Magnetization steps of spins 1/2 on a ring of 4 linked tetrahedra

All 16 sites have spin s = 1/2. H = Σ J Sᵢ·Sⱼ over 28 bonds:
J = 1 on the path 1–2–…–16, 1–3, 1–4, 1–16, 2–4, 5–7, 5–8, 6–8, 9–11, 9–12, 10–12, 13–15, 13–16, 14–16
Bound the lowest energy E(S) of each total spin. With M the total Sᶻ, which M are provably the ground state's in H − hM?

Bounds on E(S) are rounded outwards (lower ones down, upper ones up). Gaps, steps and percentages come from the printed numbers.

The polarized state has E(8) = 28×0.25 = 7. A magnon Σ uᵢS⁻ᵢ lowers this by ε if εuᵢ = Σⱼ J sⱼ(uᵢ − uⱼ). Here Σⱼ J sⱼ is 2 on {1,4,5,8,9,12,13,16} and 1.5 on {2,3,6,7,10,11,14,15}, which leads to ε(ε − 2)⁸(ε − 3)(ε² − 3ε + 1/2)²(ε² − 3ε + 1) = 0. The largest ε is 3. Magnons are bosons whose hard cores and SᶻSᶻ repulsion (J > 0) only raise the energy, so E(8 − k) ≥ 7 − 3k, and ε is the saturation field. A mode with this ε has u = 1 on {1,5,9,13} and −1 on {4,8,12,16}, and 0 elsewhere.

For S = 4, split H − M into solvable pieces, whose minima add up to a lower bound. S(A) sums the spins on the sites A, and a ⊗ b → c gives the sizes of two spins and of their sum. M′ is a piece's own M:
  S₁·S₁₆ is least at 1/2 ⊗ 1/2 → 0: −0.75; likewise S₄·S₅, S₈·S₉ and S₁₂·S₁₃
  0.5 S(1,2,3,4)² − M′ is least at spin 0: 0.5×0 − 1×0 = 0; likewise S(5,6,7,8)², S(9,10,11,12)² and S(13,14,15,16)²
The pieces' fields total 1 on every site. Subtract the squares' s(s+1) terms, 6. The sum is −4×0.75 − 6 = −9, so at M = S, E(S) ≥ −9 + S.

A moment bound minimizes ⟨H⟩ requiring only ⟨O†O⟩ ≥ 0 for spin polynomials O of a given degree (at degree 3, scalars and vectors on connected sites), and that S² acts as S(S+1) in the moments used. From degree 2 it also uses two facts about a sector's lowest state: ⟨[H, Sᵢ·Sⱼ×Sₖ]⟩ = 0, and ⟨[O, [H, O]]⟩ ≥ 0 for O = Σ c Sᵢ·Sⱼ. At S = 4 the sizes are 13 (<0.1 s), 289 (0.5 s) and 610 (1 s) moments. Certified bounds on E(S), with the pieces retuned for each S:
S | multiplets | magnons ≥ | pieces ≥ | degree 1 ≥ | degree 2 ≥ | degree 3 ≥ | trial ≤
7 | 15 | 4.000 | 4.000 | −1.962 | 3.976 | 3.999 | 4.000
6 | 104 | 1.000 | 1.000 | −3.751 | 1.023 | 1.137 | 1.151
5 | 440 | −2.000 | −2.000 | −5.251 | −1.499 | −1.367 | −1.327
4 | 1260 | −5.000 | −5.000 | −6.501 | −3.438 | −3.350 | −3.314
3 | 2548 | −8.000 | −6.000 | −7.501 | −4.729 | −4.605 | −4.521
2 | 3640 | −11.000 | −7.000 | −8.251 | −5.696 | −5.585 | −5.521
1 | 3432 | −14.000 | −8.000 | −8.751 | −6.338 | −6.268 | −6.196
0 | 1430 | −17.000 | −9.000 | −9.001 | −6.652 | −6.652 | −6.651

Relative to the spectrum's width, about 7 + 6.651 = 13.651, the worst gaps to the trial energies are 76% for magnons (at S = 0), 17% for pieces (at S = 0), 44% for degree 1 (at S = 7), 1.5% for degree 2 (at S = 3) and 0.62% for degree 3 (at S = 3).

M = S is lowest wherever its trial energy − hS is below the lower bound − hS′ of every other spin S′. That proves these steps below saturation:
  M = 0 between h = 0 and −6.268 + 6.651 = 0.383
  M = 1 between h = −6.196 + 6.652 = 0.456 and −5.585 + 6.196 = 0.611
  M = 2 between h = −5.521 + 6.268 = 0.747 and −4.605 + 5.521 = 0.916
  M = 3 between h = −4.521 + 5.585 = 1.064 and −3.35 + 4.521 = 1.171
  M = 4 between h = −3.314 + 4.605 = 1.291 and −1.367 + 3.314 = 1.947
  M = 5 between h = −1.327 + 3.35 = 2.023 and 1.137 + 1.327 = 2.464
  M = 6 between h = 1.151 + 1.367 = 2.518 and 4 − 1.151 = 2.849
  M = 7 between h = 4 − 1.137 = 2.863 and 7 − 4 = 3
The widest of these, at 1/2 of the full M, spans 22% of the saturation field.